Jaynes–Cummings–Hubbard model on the triangular bilayer at filling 1/2

Each site of the infinite triangular bilayer (one layer directly above the other) holds any number of photons a, and one two-level atom with lowering operator σ, so that n = a†a + σ†σ counts excitations. A site has 6 in-plane bonds and 1 interlayer bond.
H = −Σ_in-plane K_ij − 3 Σ_interlayer K_ij + Σ u_i, with K_ij = a_i†a_j + h.c. and u = −60σ†σ − 60(a†σ + σ†a).
Bound e, the lowest energy per site at mean density ⟨n⟩ = 1/2.

Bounds and percentage ranges are rounded outwards (lower ends down, upper ends up), and the tail's coefficients down. Gaps and other percentages come from the printed numbers.

Anderson's bound writes H as a sum of overlapping cluster Hamiltonians h, each at least its lowest level. A chemical potential handles the density: replacing u by v = u + 96n shifts e by 48. Each h conserves N = Σ n, so small N can be diagonalized (levels at or near the minimum are rounded down, to certified floors). For the tail of large N, h is bounded by a sum of one-site floors, since ±K_ij ≤ n_i + n_j, and a tangent to the lower polariton, −30 − √(900 + 3600n), gives u ≥ −14283/196 − (1200/49)n.
An in-plane bond has h = −K₁₂ + (1/9)(v₁ + v₂). On |σ, σ⟩, |a, σ⟩, |a, a⟩, |aσ, 0⟩, |a², 0⟩ (symmetrized) it is [8, −(20/3)√2, 0, 0, 0; −(20/3)√2, 44/3, −(20/3)√2, −1, 0; 0, −(20/3)√2, 64/3, 0, −2; 0, −1, 0, 44/3, −(20/3)√2; 0, 0, −2, −(20/3)√2, 64/3]. For N = 0…2 the lowest levels are 0, −0.4105, −0.325. For whole n the floor is 6.9455n − 8.097 ≥ 6.8n − 8.097 on each end, so h ≥ 6.8N − 16.194, which is at least 4.206 from N = 3 on.
An interlayer bond has 3 times the h of an in-plane bond.
So e ≥ −48 + 3 × (−0.4105) + 1/2 × (−1.2315) ≥ −49.848.

Trial states bound e from above. The best Gutzwiller product of one-site states that was found has probabilities P(0), P(1), … ≈ 0.501, 0.498, 0.001, <0.001, … with |⟨a⟩| = 0.29 and |⟨σ⟩| = 0.43. From its unrounded amplitudes, on-site energy −48.465 and hopping −0.767 give e ≤ −49.232. Products of clusters of 2 sites, holding all the interlayer bonds, give −49.259. Those of 4 sites, holding 1/6 of the in-plane bonds and all the interlayer bonds, give −49.262.

In the table, a cluster's bonds first have equal weights within a class, each with its share of its ends. Then each u, n and bond gets its own weight. The chemical potential is optimized for every entry. Sectors up to the listed N (lower for a row's smaller clusters) are certified one by one, on symmetric states, which hold the lowest level by Perron–Frobenius. A star is all the bonds at one site. A star's rim is the bonds among its tips. An asterisk means that the tail's floor is reached, so a higher N could do better. Gaps from the reweighted bounds to −49.262 are relative to T = 0.798, the size of the hopping energy in the cluster product.
clusters | sites | N ≤ | states in the largest sector | e ≥ (equal) | e ≥ (reweighted) | gap | seconds
bonds | 2, 2 | 18 | 37 | −49.847 | −49.847 | 73% | 0.2
pairs of adjacent bonds of one class + interlayer bonds | 3, 2 | 5 | 56 | −49.622 | −49.621 | 45% | 0.2
triangles + interlayer bonds | 3, 2 | 5 | 22 | −49.594 | −49.593 | 41% | 0.08
two triangles on one bond + interlayer bonds | 4, 2 | 6 | 192 | −49.597 | −49.592 | 41% | 0.4
stars | 8 | 17 | 116404 | −53.184* | −49.363 | 13% | 58
stars with their rims | 8 | 11 | 109710 | −53.183* | −49.374* | 14% | 28

For the stars, leaving the weights of n or of u unoptimized gives −51.884 or −50.469. With all weights free, also making equivalent sites agree on every P(n) up to n = 4 adds nothing visible. Thus −49.363 ≤ e ≤ −49.262, and the Gutzwiller bound is too high by 3.7% to 17% of T.

With the hopping scaled by s, using reweighted two triangles on one bond + interlayer bonds:
s | e ≥ | Gutzwiller e ≤
1/4 | −48.788 | −48.700
1/2 | −49.046 | −48.868
3/4 | −49.313 | −49.045
5/4 | −49.881 | −49.429
3/2 | −50.181 | −49.637
2 | −50.816 (limited by the tail) | −50.089
As e is concave in s, the true hopping energy at s = 1 is at least (−50.816 + 49.262)/1 = −1.554 and at most (−49.262 + 48.788)/0.75 = −0.632.